Temple's bound as a function of the coupling for a perturbed oscillator on the line

A particle on the line has H = −d²/dx² + V with V = x² + gP and P = x⁴ − 2x (ħ²/2m = 1). E₀ is its lowest energy. Enclose E₀ by explicit functions of a small g ≥ 0.

Bounds are rounded outwards (lower ones down, upper ones up). Percentage gaps come from the rounded numbers as printed.

At g = 0, φ = e^(−x²/2) has energy 1 and the next level is 3. As
  P + 5/4 = x⁴ − 2x + 5/4 = (x² − 1/2)² + (x − 1)² ≥ 0
the next level stays at or above 3 − 5g/4. Averaging over the normalized φ², x is Gaussian with mean 0 and variance 1/2, so ⟨x⟩ = 0, ⟨x²⟩ = 1/2, ⟨x³⟩ = 0, ⟨x⁴⟩ = 3/4, ⟨x⁵⟩ = 0, ⟨x⁶⟩ = 15/8, ⟨x⁷⟩ = 0, ⟨x⁸⟩ = 105/16, ⟨x⁹⟩ = 0, ⟨x¹⁰⟩ = 945/32, ⟨x¹¹⟩ = 0, ⟨x¹²⟩ = 10395/64, ⟨x¹³⟩ = 0, ⟨x¹⁴⟩ = 135135/128 and ⟨x¹⁶⟩ = 2027025/256. Then
  ⟨P⟩ = ⟨x⁴ − 2x⟩ = 3/4
  ⟨P²⟩ = ⟨x⁸ − 4x⁵ + 4x²⟩ = 105/16 + 2 = 137/16
so for g < 1, Temple's inequality puts E₀ between η = 1 + 3g/4 and η − 8g²/(2 − 2g).

The state ψ = (1 + gh)φ with h = −x⁴/8 − 3x²/8 + x + 9/32 has ⟨h⟩ = 0 and cancels the first order, leaving (H − η)ψ = g²Rφ with R = (P − 3/4)h = −x⁸/8 − 3x⁶/8 + 5x⁵/4 + 3x⁴/8 + 3x³/4 − 55x²/32 − 21x/16 − 27/128. Here
  ⟨h²⟩ = ⟨x⁸/64 + 3x⁶/32 − x⁵/4 + 9x⁴/128 − 3x³/4 + 101x²/128 + 9x/16 + 81/1024⟩ = 105/1024 + 45/256 + 27/512 + 101/256 + 81/1024 = 103/128
  ⟨R⟩ = ⟨−x⁸/8 − 3x⁶/8 + 5x⁵/4 + 3x⁴/8 + 3x³/4 − 55x²/32 − 21x/16 − 27/128⟩ = −105/128 − 45/64 + 9/32 − 55/64 − 27/128 = −37/16
  ⟨hR⟩ = ⟨x¹²/64 + 3x¹⁰/32 − 9x⁹/32 + 15x⁸/256 − 15x⁷/16 + 39x⁶/32 + 39x⁵/64 + 1563x⁴/1024 − 65x³/64 − 879x²/512 − 297x/512 − 243/4096⟩ = 10395/4096 + 2835/1024 + 1575/4096 + 585/256 + 4689/4096 − 879/1024 − 243/4096 = 525/64
  ⟨R²⟩ = ⟨x¹⁶/64 + 3x¹⁴/32 − 5x¹³/16 + 3x¹²/64 − 9x¹¹/8 + 219x¹⁰/128 + 45x⁹/64 + 1719x⁸/512 − 11x⁷/4 − 1971x⁶/512 − 1047x⁵/256 + 847x⁴/1024 + 537x³/128 + 5013x²/2048 + 567x/1024 + 729/16384⟩ = 2027025/16384 + 405405/4096 + 31185/4096 + 206955/4096 + 180495/8192 − 29565/4096 + 2541/4096 + 5013/4096 + 729/16384 = 38085/128
So the squared norm is N = 1 + 103g²/128, and the form of H − η is q = 525g³/64 − 37g²/16. With Δ = 2 − 2g, Temple's inequality reads (Δq − g⁴⟨R²⟩)/(ΔN − q) ≤ E₀ − η ≤ q/N while ΔN > q, that is
  (−37g²/8 + 673g³/32 − 40185g⁴/128)/(2 − 2g + 251g²/64 − 157g³/16) ≤ E₀ − η ≤ (525g³/64 − 37g²/16)/(1 + 103g²/128)
Both sides start with the second-order term −37g²/16.

At three couplings, the last bounds on E₀ and their gap as a share of the second-order term are
g | lower | upper | numerical (uncertified) | size of that term | gap
1/41 | 1.016983 | 1.017037 | 1.017022 | 0.00138 | 3.9%
1/16 | 1.03748 | 1.03987 | 1.03936 | 0.00903 | 26%
1/8 | 1.033 | 1.074 | 1.068 | 0.0361 | 114%